Temple's bound by hand for the lowest Pᵉ level of charges −3, −1, +13 with masses 3, 2, ∞

Particles 1, 2 and 3 have charges −3, −1, +13 and masses 3, 2, ∞, and move in continuous space. With ħ = 1,
H = p₁²/6 + p₂²/4 − 39/r₁ − 13/r₂ + 3/r₁₂,
where r₁ and r₂ are measured from particle 3.
The Pᵉ sector has L = 1 and even parity. It has no s orbitals, so its continuum starts at E∞ = −570.375, the 2p energy of the pair (1, 3). Enclose its lowest level E₁ with a single exponential, relative to the binding energy B = E∞ − E₁.

Bounds are rounded outwards (lower ones down, upper ones up). Gaps and the final percentages come from the printed numbers.

The next level. Removing the positive term 3/r₁₂ lowers the first levels to −612.625 (2p2p), −589.1527… (2p3p) and −580.9375 (2p4p). On 2p2p and 2p3p, r₁₂ has the matrix D ≈ [0.19784, −0.066738; −0.066738, 0.48325], and by Cauchy–Schwarz 1/r₁₂ is at least the operator that is D⁻¹ on them and 0 elsewhere (Bazley's projection). Adding 3D⁻¹ to their energies gives [−596.7203, 2.1965; 2.1965, −582.6414], with eigenvalues −597.06 and −582.31. 2p4p and the higher states stay put, so, rounding down, E₂ ≥ −582.4. With no level in between, (H − E₁)(H + 582.4) ≥ 0, which is Temple's E₁ ≥ ⟨H⟩ − σ²/(−582.4 − ⟨H⟩) for a state with ⟨H⟩ < −582.4 and variance σ².

An uncorrelated function. Take φ = A exp(−58.5r₁ − 10r₂), with wⱼ = xⱼ + iyⱼ, A = w₁z₂ − z₁w₂ and θᵢ the angle at particle i:
Hφ/φ = −595.375 − 3/r₂ + 3/r₁₂.
Here ⟨1/r₂⟩ = 5 and ⟨1/r₁₂⟩ ≈ 4.86881, so ⟨H⟩ ≈ −595.3750 − 15.0000 + 14.6064 = −595.7686, which rounds up to −595.768. Also ⟨1/r₁₂²⟩ ≈ 31.0308, ⟨1/r₂²⟩ = 100/3 and ⟨1/(r₂r₁₂)⟩ ≈ 31.4760. The covariances of 1/r₂ and 1/r₁₂ are
[8.3333, 7.1320; 7.1320, 7.3255].
Weighted by the coefficients in Hφ/φ, the diagonal gives 75.000 + 65.930 and the cross terms −128.376, so σ² ≈ 12.554. Subtracting 12.554/13.368 gives −596.708 ≤ E₁ ≤ −595.768.

A correlated function. Take φ = A exp(−58.5r₁ − 10.5r₂ + 0.2r₁₂):
Hφ/φ ≈ −597.9542 − 2.5/r₂ + 8/(3r₁₂) + 3.9 cos θ₁ + 1.05 cos θ₂.
Here ⟨1/r₂⟩ ≈ 5.15277, ⟨1/r₁₂⟩ ≈ 5.00455, ⟨cos θ₁⟩ ≈ 0.174514 and ⟨cos θ₂⟩ ≈ 0.972294, so ⟨H⟩ ≈ −597.9542 − 12.8819 + 13.3455 + 0.6806 + 1.0209 = −595.7891, which rounds up to −595.789. The covariances of 1/r₂, 1/r₁₂, cos θ₁ and cos θ₂ are
[8.864, 7.509, 0.2567, −0.1029; 7.509, 7.701, −0.01659, −0.09243; 0.2567, −0.01659, 0.1950, −0.003160; −0.1029, −0.09243, −0.003160, 0.003070].
Weighted by the coefficients in Hφ/φ, the diagonal gives 55.40 + 54.76 + 2.97 + 0.003 and the cross terms −105.47, so σ² ≈ 7.66. Subtracting 7.66/13.389 gives −596.362 ≤ E₁ ≤ −595.789.

For scale, a separate calculation with 111 Hylleraas terms gives −595.801578 ≤ E₁ ≤ −595.801536, whose upper end gives B ≈ 25.4. These are several choices of exp(−αr₁ − βr₂ + γr₁₂), some tuned on a coarse grid:
choice | α, β, γ | E₁ ≤ | σ² | E₁ ≥ | gap/B
hydrogenic | 58.5, 13, 0 | −593.943 | 104.2 | −602.98 | 0.36
tuned for ⟨H⟩ at γ = 0 | 58.5, 10, 0 | −595.768 | 12.554 | −596.708 | 0.037
tuned for Temple at γ = 0 | 58.5, 10, 0 | −595.768 | 12.554 | −596.708 | 0.037
tuned for ⟨H⟩ | 58.5, 10.5, 0.25 | −595.790 | 7.68 | −596.364 | 0.023
tuned for Temple | 58.5, 10.5, 0.2 | −595.789 | 7.66 | −596.362 | 0.023
exact cusps | 58.5, 13, 1.8 | −595.106 | 233 | −613.5 | 0.72

One more term, ψ = (1 + t f) A exp(−58.5r₁ − 10.5r₂ + 0.2r₁₂), with t chosen for the lower bound:
f | t | E₁ ≤ | σ² | E₁ ≥ | gap/B
r₁₂² | −0.098 | −595.786 | 7.46 | −596.344 | 0.022
r₁r₂ cos θ₃ | 0.25 | −595.7895 | 7.31 | −596.336 | 0.022
r₂² | 1.4 | −595.710 | 8.158 | −596.323 | 0.024
The table leaves out f = r₁₂, (r₁ − r₂)², r₁r₂, r₁, r₂ and (r₁₂ − r₂), each of which removes under 3% of the lower bound's error. For f = r₂², in Lehmann's form, E₁ ≥ −582.4 + ‖(H + 582.4)ψ‖²/⟨ψ|H + 582.4|ψ⟩ ≈ −582.4 − (186.926 + 25.9641t + 1.06460t²)/(13.3891 + 1.91738t + 0.0576093t²), which at t = 1.4 is at least −596.323.

Measured from −595.801536, that function's upper bound is 0.36% of B higher and its lower bound 2.1% lower, against 66% without repulsion. Bazley's small matrix itself gives E₁ ≥ −597.1, which is 5.1% lower.